Relaxation rate of a birth–death process with pairwise autocatalysis

A count n = 0, 1, 2, … rises by one at rate b(n) = 0.5 + 2n + n(n − 1) (inflow + division + pairwise autocatalysis) and falls by one at rate d(n) = 3n + 0.1n(n − 1)(n − 2) (decay + three-body loss). Bound the generator's gap Δ, with no cut-off on n.

Bounds are rounded outwards (lower ones down, upper ones up), and the constant B in Hardy's inequality is rounded up. Percentages come from the printed bounds.

For any observable f, the differences f(n+1) − f(n) decay under a tridiagonal matrix whose row n is −d(n), a(n) = b(n) + d(n+1), −b(n+1). Constants drop out, so its lowest level is Δ. A positive trial vector with successive ratios v(n) gives Chen's Barta-type bound Δ ≥ inf κ(n), κ = a(n) − d(n)/v(n−1) − b(n+1)v(n).
With v = 1, κ = 0.3n² − 2.3n + 1, and runs 1, −1, −2.4, −3.2, −3.4, −3, −2, …. Its least value is at n = 4, and gives no bound.

From π(n+1)/π(n) = b(n)/d(n+1), the equilibrium π runs 0.605, 0.101, 0.042, 0.028, 0.025, 0.024, 0.025, 0.025, 0.024, 0.023, 0.020, 0.017, 0.013, 0.0099, 0.0070, 0.0046, 0.0029, …, with median 0 and peaks at 0 and 7. Hardy's inequality gives Δ ≥ 1/(4B), where B is the largest product of a tail's probability and the resistance Σ1/(πb) between it and the median. From the unrounded π, the largest is 0.199 × 15.7 for n ≥ 5. So Δ ≥ 1/(4 × 3.13) ≥ 0.0798.

To force κ ≥ x, take p(n) = b(n+1)v(n) from the pivots p(n) = a(n) − x − b(n)d(n)/p(n−1):
n | b | d | a | p at x = 0.343, rounded down | at 0.345, up
0 | 0.5 | 0 | 3.5 | 3.157 | 3.155
1 | 2.5 | 3 | 8.5 | 5.7813 | 5.7779
2 | 6.5 | 6 | 16.1 | 9.0111 | 9.0052
3 | 12.5 | 9.6 | 26.9 | 13.24 | 13.23
4 | 20.5 | 14.4 | 41.5 | 18.86 | 18.843
5 | 30.5 | 21 | 60.5 | 26.196 | 26.164
6 | 42.5 | 30 | 84.5 | 35.485 | 35.424
7 | 56.5 | 42 | 114.1 | 46.883 | 46.767
8 | 72.5 | 57.6 | 149.9 | 60.484 | 60.262
9 | 90.5 | 77.4 | 192.5 | 76.346 | 75.918
10 | 110.5 | 102 | 242.5 | 94.526 | 93.693
11 | 132.5 | 132 | 300.5 | 115.12 | 113.49
12 | 156.5 | 168 | 367.1 | 138.36 | 135.09
13 | 182.5 | 210.6 | 442.9 | 164.77 | 158.05
14 | 210.5 | 260.4 | 528.5 | 195.48 | 181.34
15 | 240.5 | 318 | 624.5 | 232.92 | 202.42
16 | 272.5 | 384 | 731.5 | 281.9 | 214.22
17 | 306.5 | 459 | 850.1 | 350.7 | 193.04
18 | 342.5 | 543.6 | 980.9 | – | 16.077
19 | 380.5 | 638.4 | 1124.5 | – | −13985
As p(17) ≥ b(18), continue with v = 1. Then κ(18 + j) − 0.343 ≥ 0.3j² + 8.5j + 56.457 ≥ 0, so Δ ≥ 0.343. The pivot −13985 shows that a finite block has a level at or below 0.345, so Δ ≤ 0.345.

The same two tests, with x optimized:
pivots kept | tail v | Δ ≥ | Δ ≤ | width over the best upper bound | seconds
4 | 1 | none | 1.28 | – | 0.03
7 | 1 | none | 0.658 | – | 0.03
11 | 1 | 0.0567 | 0.408 | 102% | 0.04
15 | 1 | 0.3344 | 0.3529 | 5.4% | 0.04
19 | 1 | 0.34376 | 0.34477 | 0.29% | 0.03
22 | 1 | 0.344085 | 0.344169 | 0.024% | 0.03
26 | 1 | 0.344107 | 0.344110 | <0.001% | 0.04

So 0.344107 ≤ Δ ≤ 0.344110, a width of under 0.001% of the upper bound. Hardy reaches 23% of that bound. The test function n has ⟨b⟩/Var n ≈ 21.70/14.34, about 4.40 times that bound (uncertified).